From density inequalities to an energy bound: Am⁷⁰⁺

Am⁷⁰⁺ (manganese-like americium) has 25 electrons and a fixed nucleus, with H = Σᵢ(−½∇ᵢ² − 95/rᵢ) + W (continuum, nonrelativistic, atomic units), where W sums 1/rᵢⱼ over 300 pairs. A state with density ρ has kinetic energy T ≥ K∫ρ^(5/3) with K = 2.235 (Lieb–Thirring, with Frank, Hundertmark, Jex and Nam's constant), and ⟨W⟩ ≥ D(ρ) − C∫ρ^(4/3) with C = 1.68 (Lieb–Oxford), where D is the Hartree energy. Use them to bound Am⁷⁰⁺'s lowest energy E.

Bounds are rounded outwards (lower ones down, upper ones up). Gaps and percentages come from the printed numbers.

The Hartree–Fock determinant [Ar] 3d⁷ ⁴F gives E ≤ −22765. It has T = 22766 against K∫ρ^(5/3) = 16683, and a repulsion 267 below its Hartree energy against the allowance C∫ρ^(4/3) = 572 (ρ spherically averaged). So Lieb–Thirring gives away 6083, or 27% of T, and Lieb–Oxford 305.

Without W, Lieb–Thirring gives E ≥ −1.471 × 95² × 25^(1/3) ≥ −38819, where the exact shells give −95²(2/2 + 8/8 + 15/18) ≥ −25571. To keep W, use D(ρ) ≥ ∫Vρ − D(σ), which drops D(ρ − σ) ≥ 0. Here σ is a sum of Gaussians of charges q and radii a, with the potential V = Σq erf(r/a)/r. Then E ≥ 25μ − D(σ) + ∫min[Kρ^(5/3) − Cρ^(4/3) − (95/r − V + μ)ρ], minimized over ρ at each point. With (q, a) = (0.26, 0.0023), (1.6, 0.011), (5.9, 0.033), (17.3, 0.088) and μ = −330, E ≥ −35497. That is still 9926 below the bare shells.

Instead, apply Lieb–Thirring only to a share ε of T, just to tame the concave term, and keep the rest exact. As f(ρ) = εKρ^(5/3) − Cρ^(4/3) ≥ −C²ρ/(4εK), that costs about εT + 25C²/(4εK) = 22766ε + 7.89/ε, which suggests ε ≈ 0.019. The full bound is best at ε = 0.018, which leaves 25 electrons in h = −0.491∇² − 95/r + V − C²/(0.072K), a shift of about 17.5. Then (q, a) = (1.2, 0.0093), (6.4, 0.038), (17.6, 0.12) gives D(σ) ≤ 2950.9 (the unrounded sum of self-energies near 61.8, 430, 1030 and cross terms near 222, 198, 1010) and, per electron, the lower bounds 1s² −4186.0, 2s² −886.5, 2p⁶ −864.6, 3s² −353.9, 3p⁶ −344.3, 3d⁷ −327.9, so E ≥ −20401.5 − 2950.9 ≥ −23353.

A better line under f is a tangent to its convex envelope g, taken at the local value of σ: f(ρ) ≥ g(σ) + g′(σ)(ρ − σ). For ε = 0.024, g = f above ρ = (C/(2εK))³ = 3840, where the determinant has about 7.3 electrons. Now h = −0.488∇² − 95/r + V + g′(σ), with (q, a) = (0.18, 0.0049), (1.2, 0.011), (6.3, 0.039), (17.5, 0.12). The tables give its terms at a few radii (adding V's parts as rounded), and then its filled levels beside the unscreened ones.

r | σ | V | g′(σ)
0.01 | 94800 | 18 + 96 + 178 + 164 = 456 | 83.7
0.02 | 22400 | 9 + 59 + 167 + 163 = 398 | 7.90
0.05 | 5220 | 4 + 24 + 117 + 156 = 301 | −12.0
0.1 | 935 | 2 + 12 + 63 + 133 = 210 | −13.2
0.2 | 113 | 0.9 + 6.0 + 31.5 + 85.9 = 124.3 | −13.2

subshell | electrons | −95²/(1.952n²) | determinant's orbital energy | level ≥
1s | 2 | −4623 | −4156 | −4127.6
2s | 2 | −1156 | −878 | −880.5
2p | 6 | −1156 | −857 | −861.6
3s | 2 | −514 | −343 | −350.0
3p | 6 | −514 | −333 | −341.2
3d | 7 | −514 | −317 | −325.7

With D(σ) ≤ 2954.5 (the unrounded sum of self-energies near 2.64, 52.2, 406, 1018 and cross terms near 20.2, 32.6, 29.6, 211, 197, 986) and ∫[σg′(σ) − g(σ)] ≤ 112.5, E ≥ −20212.9 − 2954.5 − 112.5 ≥ −23280. Other shares, with σ refitted, give:

ε | constant shift: E ≥ | tangent: E ≥ | gain
0.006 | −23951 | −23951 | none
0.01 | −23517 | −23510 | 7
0.05 | −23842 | −23394 | 448
0.1 | −25079 | −23715 | 1364

Evaluating each step in the determinant splits the gap (uncertified):

step | constant, ε = 0.018 | tangent, ε = 0.024
Lieb–Oxford | 305.0 | 305.0
Lieb–Thirring on εT | 109.5 | 146.0
replacing f by a line | 166.4 | 58.6
D(ρ − σ) | 0.5 | 0.3
the rest (orbital relaxation, mesh and rounding) | 6.6 | 5.1

The pointwise, constant and tangent bounds miss the determinant by 56%, 2.6% and 2.3% of its energy. In the last, Lieb–Oxford causes 59% of the gap. The bound −23280 closes 82% of the bare shells' gap. Onsager's smearing, which needs no share of T, gives the best bound, E ≥ −23009. The pointwise, constant and tangent bounds took 0.4, 0.7 and 4 seconds, but the constant one started from the σ of Onsager's bound, which took 2.